56 electrons in a two-dimensional parabolic dot

N = 56 electrons have H = Σ½(pᵢ² + rᵢ²) + ΣV(rᵢⱼ) on ℝ², in oscillator units, with V = 4/r for each of 1540 pair distances r. The ratio of the oscillator length to the effective Bohr radius is thus 4. E is the ground-state energy.

Bounds are rounded outwards (lower ones down, upper ones up), and the constants in the tangent bound in the safe direction. Gaps come from the printed numbers.

Filling shells gives 2 × 1 + 4 × 2 + 6 × 3 + 8 × 4 + 10 × 5 + 12 × 6 + 14 × 7 = 280 for V = 0, of which 279 is internal. Keeping fractions x of the internal kinetic energy and y of the trap leaves 279√(xy).

Tangent: convexity in r² gives 1/r ≥ 3/(2 × 6.2) − r²/(2 × 6.2³). Over 1540 pairs that uses 56 × 4/6.2³ ≤ 0.939882 of the trap, so E ≥ 1 + 279√0.060118 + 9240/6.2, at least 1559.73.

Pairs: give them 0.4 of the kinetic energy and 0.96 of the trap, as 0.8p²/56 + 0.96r²/112 + 4/r each. Its levels are certified to be at least 0.9937 if even and 0.9941 if odd, and the Young diagram [2²⁸] allows the most even pairs, (1540 − 728)/2 = 406. So E ≥ 1 + 279√(0.6 × 0.04) + 406 × 0.9937 + 1134 × 0.9941 ≥ 1574.97. Giving them everything, as Hall and Post do, yields 1571.08.

Onsager: centre a countercharge 56 on the centre of mass, ρ = 0, with surface density ∝ √(8.2² − ρ²). In the plane its potential is at least 42π(1 − ρ²/134.48)/8.2, and its self-energy is 940.8π/8.2. Spreading each electron on a sphere of radius 8.2/√168 costs at most √168/8.2. As field energy is positive, ΣV + 0.957233 × ½Σρᵢ² ≥ 4 × (540.6604 − 88.5174) up to rounding, so E ≥ 1 + 279√0.042767 + 1808.5720, at least 1867.26.

From above, take the closed-shell determinant at internal frequency Ω. By relative quanta q, with 1/r in units of √(πΩ/2):
q | pairs | ⟨1/r⟩ | product
0 | 69643/1024 | 1 | 68.011
1 | 72933/256 | 1/2 | 142.447
2 | 54915/512 | 1/2 | 53.628
3 | 81417/256 | 3/8 | 119.263
4 | 101045/1024 | 3/8 | 37.004
5 | 32949/128 | 5/16 | 80.442
6 | 18277/256 | 5/16 | 22.311
7 | 21357/128 | 35/128 | 45.623
8 | 42021/1024 | 35/128 | 11.221
9 | 21105/256 | 63/256 | 20.288
10 | 8547/512 | 63/256 | 4.108
11 | 6237/256 | 231/1024 | 5.496
12 | 3003/1024 | 231/1024 | 0.662
The sum is 610.504, so the energy is 1 + 139.5(Ω + 1/Ω) + 3060.613√Ω, and Ω = 0.2 gives E ≤ 2095.15.

Relative to the shift 2095.15 − 280, the gaps are 29% for the tangent, 29% for pairs and 13% for Onsager, so 1867.26 ≤ E ≤ 2095.15.

For other N:
N | free | tangent point | tangent bound | radius | Onsager | Ω | upper
28 | 100 | 4.95 | 486.57 | 6.55 | 545.57 | 0.23 | 645.07
55 | 273 | 6.2 | 1513.52 | 8.15 | 1809.19 | 0.2 | 2032.42
57 | 288 | 6.25 | 1606.95 | 8.25 | 1926.30 | 0.2 | 2159.33
112 | 792 | 7.8 | 4969.64 | 10.3 | 6236.43 | 0.17 | 6757.37